Building a superpotential for a power plus a logarithm, one function at a time

In the continuum in three dimensions, H = −∇² + V(r) (ħ = 1, mass ½), with V(r) = √r + 0.2 ln r. Bound the lowest level E with ℓ = 0 and with ℓ = 1 by factorizing H. Errors are relative to the kinetic energy.

Bounds are rounded outwards (lower ones down, upper ones up). Errors come from the printed numbers, unless stated otherwise.

For ℓ = 0 and any φ(r), let A = d/dr − 1/r + φ. On reduced radial functions H = A†A + L, where L = V + φ′ + 2φ/r − φ², so E ≥ inf L (Barta), as A†A ≥ 0. If the solution of Au = 0 has a finite norm and energy, it gives the upper bound ⟨L⟩. Maximizing inf L is a convex problem. Of 28 candidate terms, each step adds the one that does best and can be rounded and proved in interval arithmetic, with near ties going to the shorter formula. A few of the others, picked by rank, are compared with it, using unrounded and uncertified optima. The tables give each step's bounds, L at a few radii, and the time to round and prove the lower bound. Errors are measured from the middle of the node count's interval.

1. Alone, r^(1/4) leaves an error of 27%. Using a constant instead would make it 1.9 times as large, and using 1/(5 + r) instead would make it 2.7 times as large. With φ = 0.6r^(1/4), L = 1.35/r^(3/4) + 0.64√r + 0.2 ln r ≥ 1.844, tightest at r ≈ 1.9. Here u = r exp(−0.48r^(5/4)).
2. Adding r/(25 + r²) removes 86% of the error. That gain would be 99.5% as large with r e^(−0.2r), 5.5% with 1/(2 + r) and under 1% with 1/r. With φ = 0.22r^(1/4) + 5.78r/(25 + r²), L = 0.495/r^(3/4) + 0.9516√r + 0.2 ln r + 17.34/(25 + r²) − 2.5432r^(5/4)/(25 + r²) − 44.9684r²/(25 + r²)² ≥ 1.947, tightest at r ≈ 0.89 and 2.7. Here u = r (25 + r²)^(−2.89) exp(−0.176r^(5/4)).
3. Adding r e^(−0.04r²) removes 48% of the error. That gain would be 44% as large with r/(1 + r²), 4.6% with 1/(1 + r) and under 1% with 1/r. With φ = 0.23r^(1/4) + 11r/(25 + r²) − 0.2133r e^(−0.04r²), L = 0.5175/r^(3/4) + 0.9471√r + 0.2 ln r − 0.6399e^(−0.04r²) + 0.098118r^(5/4) e^(−0.04r²) + 0.017064r²e^(−0.04r²) − 0.04549689r²e^(−0.08r²) + 33/(25 + r²) − 5.06r^(5/4)/(25 + r²) + 4.6926r²e^(−0.04r²)/(25 + r²) − 143r²/(25 + r²)² ≥ 1.9549, tightest at r ≈ 0.98 and 2.9.
4. Adding r/(1 + r²) removes 72% of the error. That gain would be 65% as large with r/√(0.25 + r²). With φ = 0.067r^(1/4) + 14.2r/(25 + r²) − 0.272r e^(−0.04r²) + 0.1672r/(1 + r²), φ′ = 0.01675/r^(3/4) − 14.2(5 + r)(r − 5)/(25 + r²)² + 0.01088(2r² − 25)e^(−0.04r²) − 0.1672(1 + r)(r − 1)/(1 + r²)² and L ≥ 1.961, tightest at r ≈ 0.26, 1.1 and 2.8.

A validated node count gives 1.96336244 < E < 1.96336245, with a kinetic energy near 0.449.
step | lower | error | upper | error | L(0.3) | L(1.1) | L(1.9) | L(3.1) | L(5) | time
1 | 1.844 | 27% | 1.977 | 3.0% | 3.440 | 1.947 | 1.845 | 1.931 | 2.157 | 9 ms
2 | 1.947 | 3.6% | 1.9647 | 0.30% | 2.164 | 1.951 | 1.955 | 1.952 | 2.115 | 30 ms
3 | 1.9549 | 1.9% | 1.96351 | 0.033% | 2.2030 | 1.9556 | 1.9602 | 1.9554 | 1.9684 | 50 ms
4 | 1.961 | 0.53% | 1.9633652 | 0.00061% | 1.9625 | 1.9612 | 1.9636 | 1.9619 | 1.9711 | 0.1 s

Refitting without one term multiplies the final unrounded error by ∞ (r^(1/4)), 11 (r/(25 + r²)), 5.6 (r e^(−0.04r²)) and 3.6 (r/(1 + r²)). At step 4 the dual optimum (uncertified), the lowest-energy distribution that these terms can't rule out, puts probabilities 0.016, 0.440, 0.529 and 0.015 at r ≈ 0.259, 1.13, 2.76 and 6.34. Its ⟨r⟩ ≈ 2.06 and ⟨V⟩ ≈ 1.51 compare with the true 2.06 and 1.51.

For ℓ = 1, L = V + φ′ + 4φ/r − φ².

1. Alone, r^(1/4) leaves an error of 14%. Using a constant instead would make it 1.8 times as large, and using 1/(10 + r) instead would make it 2.6 times as large. With φ = 0.56r^(1/4), L = 2.38/r^(3/4) + 0.6864√r + 0.2 ln r ≥ 2.452, tightest at r ≈ 3.0. Here u = r² exp(−0.448r^(5/4)).
2. Adding r e^(−0.1r) removes 95% of the error. That gain would be 98% as large with r/√(25 + r²). With φ = 0.17r^(1/4) + 0.2174r e^(−0.1r), L = 0.7225/r^(3/4) + 0.9711√r + 0.2 ln r + 1.087e^(−0.1r) − 0.02174r e^(−0.1r) − 0.073916r^(5/4) e^(−0.1r) − 0.04726276r²e^(−0.2r) ≥ 2.5249, tightest at r ≈ 1.8 and 3.8. Here u = r² exp(−0.136r^(5/4) + 21.74e^(−0.1r) + 2.174r e^(−0.1r)).
3. Adding r e^(−0.25r²) removes 59% of the error. That gain would be 57% as large with r/√(25 + r²). With φ = 0.11r^(1/4) + 0.24976r e^(−0.1r) + 0.0223r e^(−0.25r²), φ′ = 0.0275/r^(3/4) + 0.024976(10 − r)e^(−0.1r) + 0.01115(2 − r²)e^(−0.25r²) and L ≥ 2.5273, tightest at r ≈ 2.4 and 4.4.

A validated node count gives 2.5289918 < E < 2.5289919, with a kinetic energy near 0.542.
step | lower | error | upper | error | L(0.9) | L(2) | L(3.1) | L(4.4) | L(7) | time
1 | 2.452 | 14% | 2.5374 | 1.6% | 3.206 | 2.525 | 2.454 | 2.520 | 2.758 | 9 ms
2 | 2.5249 | 0.75% | 2.52916 | 0.031% | 2.5665 | 2.5253 | 2.5258 | 2.5267 | 2.6016 | 30 ms
3 | 2.5273 | 0.31% | 2.529064 | 0.013% | 2.5298 | 2.5276 | 2.5281 | 2.5273 | 2.5804 | 70 ms

At step 3 the dual optimum (uncertified), the lowest-energy distribution that these terms can't rule out, puts probabilities 0.053, 0.510 and 0.437 at r ≈ 1.12, 2.39 and 4.47. Its ⟨r⟩ ≈ 3.23 and ⟨V⟩ ≈ 1.99 compare with the true 3.23 and 1.99.

These factorizations alone put the excitation energy between 0.5639 and 0.5681.